Building the Kantorovich potential of four dipoles on 10 sites of a square lattice

A finite lattice model has four dipoles, at most one per site. The sites are A (0,0), B (1,0), C (2,0), D (3,0), E (1,1), F (2,1), G (1,2), H (2,2), J (1,3), K (1,4):

  A B C D
    E F
    G H
    J
    K

The dipolar pair energy 216/r³ is rounded to w = 216, 76, 27, 19, 10, 8, 7, 5, 3, 3, 2 at squared distances r² = 1, 2, 4, 5, 8, 9, 10, 13, 16, 17, 20. The mean occupations are ρ = A 0.3, B 0.8, C 0.5, D 0.3, E 0.5, F 0.7, G 0.3, H 0.3, J 0.2, K 0.1. A plan is a mixture of configurations (lists of occupied sites) with these means, and V is the least mean repulsion of any plan. No quantum state with these occupations has less.

The pair energies are
    B   C   D   E   F   G   H   J   K
A 216  27   8  76  19  19  10   7   3
B     216  27 216  76  27  19   8   3
C         216  76 216  19  27   7   3
D              19  76  10  19   5   2
E                 216 216  76  27   8
F                      76 216  19   7
G                         216 216  27
H                              76  19
J                                 216

Given any potential u on the sites, call a configuration's repulsion minus its sum of u its net energy. If c is the lowest of the 210 net energies, averaging gives V ≥ c + Σ u_i ρ_i. Start from the Hartree potential Σ_{j≠i} w_ij ρ_j, rounded: u = A 250, B 358, C 450, D 205, E 484, F 397, G 312, H 309, J 150, K 71. The lowest is ACEH, with c = 292 − 250 − 450 − 484 − 309 = −1201, so V ≥ −1201 + 1391.2 = 190.2.

If every lowest configuration has at most k dipoles in a set S, but ρ(S) > k, raising u on S by δ gains δ(ρ(S) − k), until a fuller configuration ties. Each step scans many sets for an S with a large gain. It lists the configurations that are lowest, then one that ties with them soonest and its present net energy.
1. S = BEF has ρ = 2 but gets 1 from ACEH. BEFJ has 3 there, at 562 − 358 − 484 − 397 − 150 = −827, so δ = 374/2 = 187. Now u = (250, 545, 450, 205, 671, 584, 312, 309, 150, 71), c = −1388, V ≥ 377.2.
2. S = BCGK has ρ = 1.7 but gets 1 from ACEH, BEFJ. BDFG has 2 there, at 292 − 545 − 205 − 584 − 312 = −1354, so δ = 34. Now u = (250, 579, 484, 205, 671, 584, 346, 309, 150, 105), c = −1422, V ≥ 401.
3. S = ABCDFHJK has ρ = 3.2 but gets 3 from ACEH, BDFG, BEFJ. BDFJ has 4 there, at 211 − 579 − 205 − 584 − 150 = −1307, so δ = 115. Now u = (365, 694, 599, 320, 671, 699, 346, 424, 265, 220), c = −1767, V ≥ 424.
4. S = ABCF has ρ = 2.3 but gets 2 from ACEH, BDFG, BDFJ, BEFJ. BCFJ has 3 there, at 542 − 694 − 599 − 699 − 265 = −1715, so δ = 52. Now u = (417, 746, 651, 320, 671, 751, 346, 424, 265, 220), c = −1871, V ≥ 439.6.
5. S = AB has ρ = 1.1 but gets 1 from ACEH, BCFJ, BDFG, BDFJ, BEFJ. ABFJ has 2 there, at 345 − 417 − 746 − 751 − 265 = −1834, so δ = 37. Now u = (454, 783, 651, 320, 671, 751, 346, 424, 265, 220), c = −1908, V ≥ 443.3.
6. S = BHK has ρ = 1.2 but gets 1 from ABFJ, ACEH, BCFJ, BDFG, BDFJ, BEFJ. BCEH has 2 there, at 630 − 783 − 651 − 671 − 424 = −1899, so δ = 9. Now u = (454, 792, 651, 320, 671, 751, 346, 433, 265, 229), c = −1917, V ≥ 445.1.
7. S = ABCDEF has ρ = 3.1 but gets 3 from ABFJ, ACEH, BCEH, BCFJ, BDFG, BDFJ, BEFJ, BEFK. BDEF has 4 there, at 630 − 792 − 320 − 671 − 751 = −1904, so δ = 13. Now u = (467, 805, 664, 333, 684, 764, 346, 433, 265, 229), c = −1956, V ≥ 446.4.
8. S = ABCEFG has ρ = 3.1 but gets at most 3 from ABFJ, ACEH, BCEH, BCFJ, BDEF, BDFG, BDFJ, BEFJ, BEFK. ABFG has 4 there, at 433 − 467 − 805 − 764 − 346 = −1949, so δ = 7. Now u = (474, 812, 671, 333, 691, 771, 353, 433, 265, 229), c = −1977, V ≥ 447.1.

The lowest configurations can now be mixed into ρ, and such a plan attains the bound:
probability | configuration | repulsion | sum of u
0.2 | ACEH | 27 + 76 + 10 + 76 + 27 + 76 = 292 | 2269
0.2 | BCFJ | 216 + 76 + 8 + 216 + 7 + 19 = 542 | 2519
0.2 | BDFG | 27 + 76 + 27 + 76 + 10 + 76 = 292 | 2269
0.1 | ABFG | 216 + 19 + 19 + 76 + 27 + 76 = 433 | 2410
0.1 | BCEH | 216 + 216 + 19 + 76 + 27 + 76 = 630 | 2607
0.1 | BDEF | 27 + 216 + 76 + 19 + 76 + 216 = 630 | 2607
0.1 | BEFK | 216 + 76 + 3 + 216 + 8 + 7 = 526 | 2503
Hence V = 0.2·292 + 0.2·542 + 0.2·292 + 0.1·433 + 0.1·630 + 0.1·630 + 0.1·526 = 447.1, which is 248.58 below the mean field, Σ_{i<j} w_ij ρ_i ρ_j = 695.68. Relative to that 248.58, the gap was 103% initially, 19% after step 2, 3.0% after step 4, 0.80% after step 6 and 0.28% after step 7.

An error in the potential leaves the bound valid, at this price:
change | a lowest configuration | change in c | change in Σ u_i ρ_i | loss
u_B + 5 | ABFG | −5 | 4 | 1
u_B − 5 | ACEF | 0 | −4 | 4
u_C + 5 | ACEF | −5 | 2.5 | 2.5
u_C − 5 | ABFG | 0 | −2.5 | 2.5
u_A + 5 | ABFG | −5 | 1.5 | 3.5
u_A − 5 | BCEH | 0 | −1.5 | 1.5
u_G + 5 | ABFG | −5 | 1.5 | 3.5
u_G − 5 | ABFJ | 0 | −1.5 | 1.5